A wire network of six cells at flux 3/8 per square

1 1 2 ·
3 4 5 6

Equal digits mark the unit squares of one cell, and thin wires follow the cells' outlines. With f = 3/8 flux quanta per square, bound the lowest eigenvalue λ of (−i d/ds − a)², where a is the vector potential along a wire and junctions are Kirchhoff. In a superconductor, λ sets the Little–Parks shift of Tc.

Bounds are rounded outwards (lower ones down, upper ones up). Percentages come from the printed bounds.

From the picture's lower left corner, the junctions are at A(2, 2), B(0, 1), C(1, 1), D(2, 1), E(3, 1), F(1, 0), G(2, 0), H(3, 0). A ring of length P whose flux is δ from an integer costs at least (2πδ/P)². Share out each wire's kinetic energy among rings:

cells enclosed | wires | P | flux | level | share | share×level ≥
2 | AD AE DE | 4 | 3/8 | 9π²/256 | 1/3 | 0.115
3 | BC BF CF | 4 | 3/8 | 9π²/256 | 1/6 | 0.057
4 | CD CF DG FG | 4 | 3/8 | 9π²/256 | 1/6 | 0.057
5 | DE DG EH GH | 4 | 3/8 | 9π²/256 | 1/6 | 0.057
6 | EH EH′ | 4 | 3/8 | 9π²/256 | 1/3 | 0.115
1, 2, 3 | AB AE BF CD CF DE | 10 | 3/2 | π²/100 | 1/6 | 0.016
1, 2, 5 | AB AE BC CD DG EH GH | 10 | 3/2 | π²/100 | 1/3 | 0.032
1, 3, 4 | AB AD BF DG FG | 8 | 3/2 | π²/64 | 1/3 | 0.051
1, 4, 5 | AB AD BC CF DE EH FG GH | 10 | 3/2 | π²/100 | 1/6 | 0.016
3, 4, 5, 6 | BC BF CD DE EH′ FG GH | 10 | 3/2 | π²/100 | 1/6 | 0.016

No wire's shares may exceed 1 in all, and each wire collects share×level from every ring through it. The phase θ is for later.

wire | cells beside it | ℓ | θ = 2πf∫x dy | share used | cost per probability
AB | 1 | 3 | 0 | 1 | 0.016 + 0.032 + 0.051 + 0.016 = 0.115
AD | 1, 2 | 1 | −3π/2 | 5/6 | 0.115 + 0.051 + 0.016 = 0.182
AE | 2 | 2 | −9π/4 | 5/6 | 0.115 + 0.016 + 0.032 = 0.163
BC | 1, 3 | 1 | 0 | 5/6 | 0.057 + 0.032 + 0.016 + 0.016 = 0.121
BF | 3 | 2 | 0 | 5/6 | 0.057 + 0.016 + 0.051 + 0.016 = 0.140
CD | 1, 4 | 1 | 0 | 5/6 | 0.057 + 0.016 + 0.032 + 0.016 = 0.121
CF | 3, 4 | 1 | −3π/4 | 2/3 | 0.057 + 0.057 + 0.016 + 0.016 = 0.146
DE | 2, 5 | 1 | 0 | 1 | 0.115 + 0.057 + 0.016 + 0.016 + 0.016 = 0.220
DG | 4, 5 | 1 | −3π/2 | 1 | 0.057 + 0.057 + 0.032 + 0.051 = 0.197
EH | 5, 6 | 1 | −9π/4 | 1 | 0.057 + 0.115 + 0.032 + 0.016 = 0.220
EH′ | 6 | 3 | −3π | 1/2 | 0.115 + 0.016 = 0.131
FG | 4 | 1 | 0 | 5/6 | 0.057 + 0.051 + 0.016 + 0.016 = 0.140
GH | 5 | 1 | 0 | 5/6 | 0.057 + 0.032 + 0.016 + 0.016 = 0.121

The cheapest wire bounds the whole, so λ ≥ 0.115, set by AB. From above, London's trial state has constant modulus. If its phase winds (1, 0, 0, 0, 1, 0) times around the cells, its loop currents 2πj obey Kirchhoff's equations, with lengths as resistances and winding − flux as the source:

6j₁ − j₂ − j₃ − j₄ = 1 − 3/4
−j₁ + 4j₂ − j₅ = −3/8
−j₁ + 4j₃ − j₄ = −3/8
−j₁ − j₃ + 4j₄ − j₅ = −3/8
−j₂ − j₄ + 4j₅ − j₆ = 1 − 3/8
−j₅ + 4j₆ = −3/8

Thus j ≈ (−0.00751, −0.07180, −0.12115, −0.10209, 0.09530, −0.06993), and Σj×(right side) ≈ 0.19455. Times 4π², over the total length 19, this gives λ ≤ 0.4043. The windings (1, 0, 0, 1, 0, 0) give the next-lowest value, 0.5006.

Solving on each wire gives an exact count. The levels below k² number Σ⌊kℓ/π⌋ plus the negative pivots of the Hermitian matrix with diagonal Σ cot kℓ and off-diagonals −Σexp(iθ)/sin kℓ.

Here every kℓ is below π, so only the pivots count.

k | pivots, A to H | count
0.5348 | 2.20, 1.75, 2.86, 2.85, 1.91, 0.809, 2.69, 0.016 | 0
0.5349 | 2.20, 1.75, 2.86, 2.85, 1.90, 0.801, 2.68, −0.014 | 1

The count gives 0.28601 ≤ λ ≤ 0.28612. The rings reach 40% of that upper bound, and London's exceeds it by 41%.

The three methods at this and other fields:

flux f | rings' bound, best shares | λ | London's bound | windings
1/16 | 0.0198 | 0.0346 to 0.0347 | 0.0352 | (0, 0, 0, 0, 0, 0)
1/8 | 0.0686 | 0.129 to 0.130 | 0.141 | (0, 0, 0, 0, 0, 0)
3/16 | 0.0976 | 0.203 to 0.204 | 0.226 | (1, 0, 0, 0, 0, 0)
1/4 | 0.149 | 0.257 to 0.258 | 0.302 | (1, 0, 0, 0, 0, 0)
3/8 | 0.124 | 0.28601 to 0.28612 | 0.405 | (1, 0, 0, 0, 1, 0)
1/2 | 0.154 | 0.287 to 0.288 | 0.486 | (1, 0, 1, 0, 1, 0)